What the relaxed density matrices get wrong

Example 1: thionyl imide with its N–S–O angle at 160°, in 6-31G

Thionyl imide (HNOS, SMILES N=S=O), with its N–S–O angle set to 160°. Its nuclei are fixed at these points, in Å:
N −0.002 −1.47 0
S −0.098 0.05 0
O 0.308 1.431 0
H −0.884 −1.958 0
We keep 18 electrons in 26 localized RHF/6-31G orbitals, and freeze 14 core electrons. Filled in Hartree–Fock: 1 = sp(N), 2 = σ(N–S), 3 = πz(N–S), 4 = σ(N–H), 5 = sp(S), 6 = σ(S–O), 7 = s(O), 8 = p(O), 9 = pz(O). Empty: 10 = σ*(N–S), 11 = πz*(N–S–O), 12 = σ*(N–H), 13 = σ*(S–O). Outer (empty, and beyond the valence shells): 14–17 = s, px, py, pz on N; 18–21 = s, px, py, pz on S; 22–25 = s, px, py, pz on O; 26 = s on H.

H is the Hamiltonian in these orbitals, defined by its integrals rounded to doubles, and E₀ is its lowest singlet energy, in this finite basis and not the continuum. Energies are in millihartree, measured from the Hartree–Fock energy, rounded to −526.96504 hartree. Hartree–Fock means the solution that our iterations reach, which need not be the lowest. Bounds are proved, rounding errors included, and other numbers are only computed. The bounds are rounded outwards, and the windows between them come from the printed numbers. A solve can stop short of its optimum, usually by under 0.1 millihartree, so two solves of the same program can differ slightly.

A lower bound L comes from a semidefinite program that writes H − L as a sum of squares, plus terms that vanish at this electron number and spin. The P, Q and G conditions supply the squares O†O in which O is a sum of terms a_p a_q (P), of terms a†_p a†_q (Q), or of terms a†_p a_q and a constant (G). The T2′ condition supplies (C + u)†(C + u) + (C + v)(C + v)†, whose three-body parts cancel. Here C is a sum of cubic terms a†_p a_q a_r, and u and v are sums of single annihilators. We use the doublet part of T2′, in which C has spin ½ and is a sum of terms E_pq a_r, where E_pq = a†_p↑ a_q↑ + a†_p↓ a_q↓. The dual program minimizes the energy over one- and two-electron density matrices that give the vanishing terms a zero mean and no allowed square a negative one. No real state need have these relaxed density matrices. A square's mean is a quadratic form in its coefficients, so each condition says that this form's matrix has no negative eigenvalue. To write it, we normal-order the terms with respect to Hartree–Fock, and count distinct products of spin-orbital operators as orthonormal.

An upper bound comes from a trial state, for which we try two or more choices of orbitals and starting point, suggested by a rough solve with T2′, and keep the most promising. Apart from the bound, we compute the state's second-order perturbation correction, from a random sample of its terms if there are too many to sum. After the rough solve, each solve starts near the trial state's density matrices or from an earlier solution, so a relaxed value that hardly affects the lower bound can stay too close to the trial state's.

A selected-CI trial state of about 2 million determinants in localized orbitals gives E₀ ≤ −347.3, and second-order perturbation theory would lower its energy by 4.0. In the tables of lower bounds, each row adds its own conditions to P, Q and G. Some rows restrict the index triples pqr of C, but not u and v. Occupied means filled in Hartree–Fock, and outer orbitals are the empty ones beyond the valence shells. Before the bound comes the lowest eigenvalue of the added matrix at the relaxed density matrices of P, Q and G, in thousandths. A negative eigenvalue is a violation, and any above −0.05 is shown as 0.
conditions | T2′ triples | lowest eigenvalue | E₀ ≥ | window
(a) P, Q and G alone | 0 | – | −461.5 | 114.2
(b) T2′ with at least two indices occupied | 4860 | −28.3 | −419.4 | 72.1
(c) T2′ in full | 17576 | −48.0 | −356.8 | 9.5

To see how each relaxation gets below the truth, we compare its density matrices with the trial state's, which are themselves only approximate. Write H as its Hartree–Fock energy plus the Fock operator and the repulsion, both normal-ordered with respect to Hartree–Fock. The class (pq|rs) holds the repulsion's terms that move one electron from q to p and another from s to r, and their adjoints, where f is a filled spin orbital and e an empty one. These are their means.
part of H | trial state | (a) | (b) | (c)
Fock operator | 404.9 | 709.5 | 692.2 | 462.9
(fe|fe), double excitations | −646.4 | −809.1 | −717.7 | −663.7
(fe|ef), exchange between a hole and a particle | 178.8 | 256.4 | 243.7 | 190.3
(ff|ee), attraction between a hole and a particle | −460.1 | −1356.3 | −1108.3 | −549.7
(ff|ff), scattering of two holes | 126.0 | 467.6 | 342.5 | 149.8
(ee|ee), scattering of two particles | 119.0 | 442.8 | 330.2 | 143.8
(ff|fe), a hole making a particle–hole pair | −38.1 | −100.1 | −98.7 | −48.8
(ee|fe), a particle making a particle–hole pair | −31.6 | −73.7 | −103.0 | −41.3
total, before rounding | −347.4 | −462.9 | −419.2 | −356.7
A total can fall slightly below its proved lower bound, as the relaxed density matrices aren't fully converged.

The Fock operator charges for moving electrons. These are the changes in occupation from Hartree–Fock, in thousandths, for some of the orbitals.
orbital | trial state | (a) | (b) | (c)
1 sp(N) | −38 | −162 | −174 | −57
2 σ(N–S) | −32 | −58 | −57 | −36
3 πz(N–S) | −88 | −108 | −109 | −95
4 σ(N–H) | −29 | −46 | −41 | −33
5 sp(S) | −40 | −165 | −171 | −61
6 σ(S–O) | −47 | −59 | −56 | −52
7 s(O) | −25 | −34 | −32 | −28
8 p(O) | −47 | −149 | −158 | −66
9 pz(O) | −84 | −115 | −114 | −93
10 σ*(N–S) | 63 | 133 | 141 | 78
11 πz*(N–S–O) | 157 | 277 | 289 | 180
12 σ*(N–H) | 24 | 60 | 60 | 29
13 σ*(S–O) | 84 | 228 | 235 | 112
14 outer s(N) | 5.3 | 8.8 | 8.6 | 5.8
15 outer px(N) | 11 | 15 | 14 | 12
18 outer s(S) | 16 | 47 | 43 | 22
19 outer px(S) | 6 | 15 | 14 | 8
22 outer s(O) | 7 | 12 | 11 | 8
23 outer px(O) | 14 | 18 | 17 | 15
26 outer s(H) | 2.1 | 5.4 | 5.3 | 2.7

Next we sort the amplitudes ⟨a†_a↑ a†_b↓ a_j↓ a_i↑⟩ of the double excitations by their size in the trial state. The entries are the sums of their squares, in thousandths.
size (leaving out those under 0.0003) | number | trial state | (a) | (b) | (c)
over 0.03 | 15 | 61.7 | 80.1 | 70.6 | 62.1
0.01 to 0.03 | 167 | 44.0 | 77.0 | 59.1 | 47.9
0.003 to 0.01 | 815 | 24.1 | 71.6 | 43.2 | 28.5
0.001 to 0.003 | 1842 | 5.94 | 33.7 | 13.5 | 7.71
0.0003 to 0.001 | 3342 | 1.20 | 16.0 | 3.83 | 1.76

Last, in each class, some of the single means that P, Q and G get most wrong. Each is of a†_p↑ a†_r↓ a_s↓ a_q↑, normal-ordered and in thousandths, and comes after its coefficient (pq|rs) in H.

Double excitations:
p,q,r,s | (pq|rs) | trial state | (a) | (b) | (c)
1,12,4,10: sp(N), σ*(N–H), σ(N–H), σ*(N–S) | −14 | 9.1 | 26.3 | 16.5 | 9.6
4,12,4,12: σ(N–H), σ*(N–H), σ(N–H), σ*(N–H) | 159 | −69.1 | −90.8 | −79.2 | −69.5
5,10,5,10: sp(S), σ*(N–S), sp(S), σ*(N–S) | 32 | −17.8 | −35.8 | −21.1 | −18.5
5,11,5,11: sp(S), πz*(N–S–O), sp(S), πz*(N–S–O) | 37 | −36.6 | −57.1 | −56.3 | −42.0
5,11,8,11: sp(S), πz*(N–S–O), p(O), πz*(N–S–O) | 2 | −15.5 | −39.5 | −34.4 | −21.6
9,11,9,11: pz(O), πz*(N–S–O), pz(O), πz*(N–S–O) | 88 | −87.3 | −106.6 | −103.8 | −88.4

Exchange between a hole and a particle:
p,q,r,s | (pq|rs) | trial state | (a) | (b) | (c)
1,13,13,1: sp(N), σ*(S–O), σ*(S–O), sp(N) | 6 | 4.1 | 24.2 | 25.1 | 7.9
1,13,13,5: sp(N), σ*(S–O), σ*(S–O), sp(S) | 0 | 4.5 | 21.2 | 23.0 | 7.8
1,13,13,8: sp(N), σ*(S–O), σ*(S–O), p(O) | 0 | 2.5 | 14.6 | 16.1 | 4.7
5,13,13,5: sp(S), σ*(S–O), σ*(S–O), sp(S) | 22 | 6.2 | 21.1 | 23.6 | 9.7

Attraction between a hole and a particle:
p,q,r,s | (pq|rs) | trial state | (a) | (b) | (c)
1,1,11,11: sp(N), sp(N), πz*(N–S–O), πz*(N–S–O) | 425 | −4.1 | −31.7 | −27.3 | −6.8
5,5,11,11: sp(S), sp(S), πz*(N–S–O), πz*(N–S–O) | 376 | −5.1 | −29.5 | −26.5 | −8.7
9,9,11,11: pz(O), pz(O), πz*(N–S–O), πz*(N–S–O) | 343 | −16.8 | −31.5 | −27.7 | −18.6
9,9,13,13: pz(O), pz(O), σ*(S–O), σ*(S–O) | 541 | −7.2 | −21.9 | −17.2 | −9.0

Scattering of two holes:
p,q,r,s | (pq|rs) | trial state | (a) | (b) | (c)
1,1,5,5: sp(N), sp(N), sp(S), sp(S) | 258 | 0.5 | 14.4 | 13.3 | 1.5
1,1,8,8: sp(N), sp(N), p(O), p(O) | 176 | 0.6 | 17.3 | 17.2 | 1.8
1,1,9,9: sp(N), sp(N), pz(O), pz(O) | 197 | 1.6 | 18.9 | 12.8 | 3.1

Scattering of two particles:
p,q,r,s | (pq|rs) | trial state | (a) | (b) | (c)
11,11,11,11: πz*(N–S–O), πz*(N–S–O), πz*(N–S–O), πz*(N–S–O) | 435 | 46.9 | 83.0 | 81.3 | 53.4
11,11,12,12: πz*(N–S–O), πz*(N–S–O), σ*(N–H), σ*(N–H) | 359 | 2.1 | 15.7 | 11.6 | 2.8
11,11,13,13: πz*(N–S–O), πz*(N–S–O), σ*(S–O), σ*(S–O) | 367 | 9.1 | 34.1 | 30.9 | 12.0

A hole making a particle–hole pair:
p,q,r,s | (pq|rs) | trial state | (a) | (b) | (c)
1,5,3,11: sp(N), sp(S), πz(N–S), πz*(N–S–O) | 2 | −1.5 | −13.2 | −12.9 | −2.6
1,5,9,11: sp(N), sp(S), pz(O), πz*(N–S–O) | 3 | 1.7 | 15.3 | 14.0 | 3.2
1,8,9,11: sp(N), p(O), pz(O), πz*(N–S–O) | 1 | 2.1 | 17.1 | 15.5 | 3.6
5,8,9,11: sp(S), p(O), pz(O), πz*(N–S–O) | 1 | 1.4 | 12.0 | 11.1 | 2.3

A particle making a particle–hole pair:
p,q,r,s | (pq|rs) | trial state | (a) | (b) | (c)
5,11,10,11: sp(S), πz*(N–S–O), σ*(N–S), πz*(N–S–O) | −10 | 3.8 | 18.3 | 17.5 | 6.6
5,11,13,11: sp(S), πz*(N–S–O), σ*(S–O), πz*(N–S–O) | 13 | −4.6 | −21.9 | −23.2 | −8.4

With P, Q and G alone, 13 of the 24 errors here that have a nonzero coefficient lower the energy. Over whole classes, that relaxation's errors are 304.6 in the Fock operator, −162.7 in the double excitations, 77.6 in the exchange, −896.2 + 341.6 + 323.8 = −230.8 in the attraction and scattering together, and −62.0 − 42.1 = −104.1 in the last two classes.

Example 2: cyanamide with its N1–C–N3 angle at 180°, in 6-31G

The definitions and methods carry over from above, with every symbol now referring to this example.

Cyanamide (CH₂N₂, SMILES NC#N, with its heavy atoms numbered from the left), with its N1–C–N3 angle set to 180°. Its nuclei are fixed at these points, in Å:
N1 −0.254 −1.074 0
C 0.081 0.202 0
N3 0.371 1.311 0
H4 −0.655 −1.435 −0.853
H5 −0.655 −1.435 0.853
We keep 16 electrons in 28 localized RHF/6-31G orbitals, and freeze 6 core electrons. Filled in Hartree–Fock: 1 = p(N1), 2 = σ(N1–C), 3 = σ(N1–H4), 4 = σ(N1–H5), 5 = σ(C–N3), 6 = π(C–N3), 7 = πz(C–N3), 8 = sp(N3). Empty: 9 = σ*(N1–C), 10 = σ*(N1–H4), 11 = σ*(N1–H5), 12 = σ*(C–N3), 13 = π*(C–N3), 14 = πz*(C–N3). Outer (empty, and beyond the valence shells): 15–18 = s, px, py, pz on N1; 19–22 = s, px, py, pz on C; 23–26 = s, px, py, pz on N3; 27 = s on H4; 28 = s on H5.

Energies are in millihartree, measured from the Hartree–Fock energy, rounded to −147.83885 hartree.

The T1 condition supplies C†C + CC† with C a sum of terms a_p a_q a_r. For a singlet, T1 and T2′ each split by the spin of C, into a doublet and a quartet part. The quartet part of T2′ has no u or v, so it is plain T2.

A selected-CI trial state of about 2 million determinants in localized orbitals gives E₀ ≤ −324.1, and second-order perturbation theory would lower its energy by 2.1. In the tables of lower bounds, each row adds its own conditions to P, Q and G. T2′ there means its doublet part.
conditions | T2′ triples | lowest eigenvalue | E₀ ≥ | window
(a) P, Q and G alone | 0 | – | −415.6 | 91.5
(b) T1 | – | −14.3 | −389.9 | 65.8
(c) T2′ with p occupied | 6272 | −29.3 | −366.8 | 42.7
(d) T2′ in full | 21952 | −38.2 | −329.4 | 5.3

part of H | trial state | (a) | (b) | (c) | (d)
Fock operator | 365.9 | 518.2 | 487.3 | 477.1 | 387.4
(fe|fe), double excitations | −632.6 | −824.1 | −772.7 | −719.6 | −647.9
(fe|ef), exchange between a hole and a particle | 145.7 | 207.5 | 189.5 | 181.8 | 150.4
(ff|ee), attraction between a hole and a particle | −384.7 | −1020.6 | −851.8 | −624.5 | −411.8
(ff|ff), scattering of two holes | 101.0 | 374.6 | 309.9 | 187.1 | 108.4
(ee|ee), scattering of two particles | 105.1 | 376.3 | 291.8 | 193.6 | 112.7
(ff|fe), a hole making a particle–hole pair | −3.5 | −14.2 | −21.0 | −12.8 | −5.2
(ee|fe), a particle making a particle–hole pair | −21.2 | −33.1 | −22.7 | −49.5 | −23.5
total, before rounding | −324.2 | −415.6 | −389.7 | −366.7 | −329.4

These are the changes in occupation from Hartree–Fock, in thousandths, for some of the orbitals.
orbital | trial state | (a) | (b) | (c) | (d)
1 p(N1) | −30 | −63 | −57 | −50 | −33
2 σ(N1–C) | −26 | −35 | −33 | −36 | −28
3 σ(N1–H4) | −27 | −35 | −34 | −35 | −28
5 σ(C–N3) | −20 | −26 | −25 | −26 | −21
6 π(C–N3) | −67 | −92 | −89 | −86 | −70
7 πz(C–N3) | −75 | −95 | −93 | −94 | −78
8 sp(N3) | −26 | −47 | −43 | −42 | −29
9 σ*(N1–C) | 26 | 41 | 38 | 37 | 28
10 σ*(N1–H4) | 22 | 35 | 32 | 33 | 23
12 σ*(C–N3) | 19 | 27 | 25 | 23 | 20
13 π*(C–N3) | 71 | 91 | 89 | 90 | 75
14 πz*(C–N3) | 70 | 90 | 90 | 99 | 74
15 outer s(N1) | 2.6 | 4.3 | 4.2 | 3.4 | 2.8
16 outer px(N1) | 12 | 15 | 14 | 13 | 12
19 outer s(C) | 3.4 | 8.1 | 7.2 | 6.0 | 3.9
20 outer px(C) | 4.2 | 7.5 | 6.9 | 5.9 | 4.6
27 outer s(H4) | 1.8 | 3.6 | 3.9 | 3.5 | 1.9

Next we sort the amplitudes ⟨a†_a↑ a†_b↓ a_j↓ a_i↑⟩ of the double excitations by their size in the trial state.
size (leaving out those under 0.0003) | number | trial state | (a) | (b) | (c) | (d)
over 0.03 | 16 | 65.2 | 97.3 | 84.9 | 78.8 | 66.8
0.01 to 0.03 | 122 | 29.0 | 55.3 | 46.9 | 40.3 | 30.5
0.003 to 0.01 | 662 | 17.1 | 59.1 | 40.1 | 28.3 | 18.6
0.001 to 0.003 | 1642 | 5.31 | 29.2 | 18.5 | 9.85 | 6.16
0.0003 to 0.001 | 3644 | 1.24 | 13.1 | 7.53 | 3.19 | 1.59

Last, in each class, some of the single means that P, Q and G get most wrong.

Double excitations:
p,q,r,s | (pq|rs) | trial state | (a) | (b) | (c) | (d)
1,13,1,13: p(N1), π*(C–N3), p(N1), π*(C–N3) | 48 | −30.9 | −59.6 | −48.7 | −47.7 | −32.3
1,13,4,14: p(N1), π*(C–N3), σ(N1–H5), πz*(C–N3) | 14 | −6.9 | −28.3 | −15.0 | −10.6 | −7.6
2,14,2,14: σ(N1–C), πz*(C–N3), σ(N1–C), πz*(C–N3) | 25 | −9.3 | −29.1 | −15.6 | −13.8 | −10.0
3,10,3,10: σ(N1–H4), σ*(N1–H4), σ(N1–H4), σ*(N1–H4) | 168 | −76.5 | −96.1 | −86.5 | −81.6 | −77.1
8,13,8,13: sp(N3), π*(C–N3), sp(N3), π*(C–N3) | 50 | −31.6 | −56.9 | −43.2 | −42.6 | −32.5
8,14,8,14: sp(N3), πz*(C–N3), sp(N3), πz*(C–N3) | 61 | −41.1 | −68.6 | −53.8 | −52.7 | −42.2

Exchange between a hole and a particle:
p,q,r,s | (pq|rs) | trial state | (a) | (b) | (c) | (d)
1,13,9,2: p(N1), π*(C–N3), σ*(N1–C), σ(N1–C) | −63 | −3.6 | −7.2 | −5.5 | −5.3 | −3.7
1,13,13,1: p(N1), π*(C–N3), π*(C–N3), p(N1) | 48 | 3.3 | 7.5 | 6.1 | 6.0 | 3.7
1,13,14,3: p(N1), π*(C–N3), πz*(C–N3), σ(N1–H4) | −14 | −1.3 | −5.4 | −3.1 | −3.2 | −1.4
7,13,13,7: πz(C–N3), π*(C–N3), π*(C–N3), πz(C–N3) | 15 | −2.7 | −6.3 | −5.7 | −3.5 | −2.8

Attraction between a hole and a particle:
p,q,r,s | (pq|rs) | trial state | (a) | (b) | (c) | (d)
1,1,13,13: p(N1), p(N1), π*(C–N3), π*(C–N3) | 335 | −2.7 | −14.8 | −11.0 | −6.1 | −3.0
1,1,14,14: p(N1), p(N1), πz*(C–N3), πz*(C–N3) | 291 | −0.9 | −13.3 | −9.2 | −1.2 | −0.9
6,6,13,13: π(C–N3), π(C–N3), π*(C–N3), π*(C–N3) | 513 | −15.7 | −26.0 | −22.6 | −22.3 | −16.9
8,8,14,14: sp(N3), sp(N3), πz*(C–N3), πz*(C–N3) | 511 | −3.5 | −13.6 | −9.3 | −7.1 | −3.9

Scattering of two holes:
p,q,r,s | (pq|rs) | trial state | (a) | (b) | (c) | (d)
1,1,6,6: p(N1), p(N1), π(C–N3), π(C–N3) | 261 | 1.0 | 14.7 | 9.9 | 4.4 | 1.4
1,1,7,7: p(N1), p(N1), πz(C–N3), πz(C–N3) | 269 | 0.9 | 13.6 | 8.5 | 3.9 | 1.2

Scattering of two particles:
p,q,r,s | (pq|rs) | trial state | (a) | (b) | (c) | (d)
11,11,14,14: σ*(N1–H5), σ*(N1–H5), πz*(C–N3), πz*(C–N3) | 244 | 0.6 | 8.5 | 7.1 | 1.9 | 0.8
13,13,13,13: π*(C–N3), π*(C–N3), π*(C–N3), π*(C–N3) | 535 | 16.4 | 28.2 | 25.0 | 21.7 | 17.2
13,13,14,14: π*(C–N3), π*(C–N3), πz*(C–N3), πz*(C–N3) | 503 | 8.5 | 17.5 | 14.9 | 9.8 | 8.9
14,14,14,14: πz*(C–N3), πz*(C–N3), πz*(C–N3), πz*(C–N3) | 563 | 19.1 | 30.6 | 26.6 | 27.0 | 20.0

A hole making a particle–hole pair:
p,q,r,s | (pq|rs) | trial state | (a) | (b) | (c) | (d)
1,1,1,13: p(N1), p(N1), p(N1), π*(C–N3) | −103 | 1.0 | 4.9 | 3.3 | 2.5 | 1.2
1,5,13,8: p(N1), σ(C–N3), π*(C–N3), sp(N3) | 3 | 0.0 | −2.0 | −0.5 | −0.1 | 0.0
5,6,8,13: σ(C–N3), π(C–N3), sp(N3), π*(C–N3) | −39 | 0.0 | 3.0 | 1.4 | 0.1 | 0.1
7,14,8,8: πz(C–N3), πz*(C–N3), sp(N3), sp(N3) | −170 | 0.6 | 2.8 | 1.9 | 2.0 | 0.9

A particle making a particle–hole pair:
p,q,r,s | (pq|rs) | trial state | (a) | (b) | (c) | (d)
1,13,13,13: p(N1), π*(C–N3), π*(C–N3), π*(C–N3) | 45 | −0.1 | −1.9 | −0.9 | −2.0 | −0.2
2,9,13,13: σ(N1–C), σ*(N1–C), π*(C–N3), π*(C–N3) | −72 | 1.3 | 3.0 | 2.4 | 3.0 | 1.4

With P, Q and G alone, 17 of the 26 errors here that have a nonzero coefficient lower the energy. Over whole classes, that relaxation's errors are 152.3 in the Fock operator, −191.5 in the double excitations, 61.8 in the exchange, −635.9 + 273.6 + 271.2 = −91.1 in the attraction and scattering together, and −10.7 − 11.9 = −22.6 in the last two classes.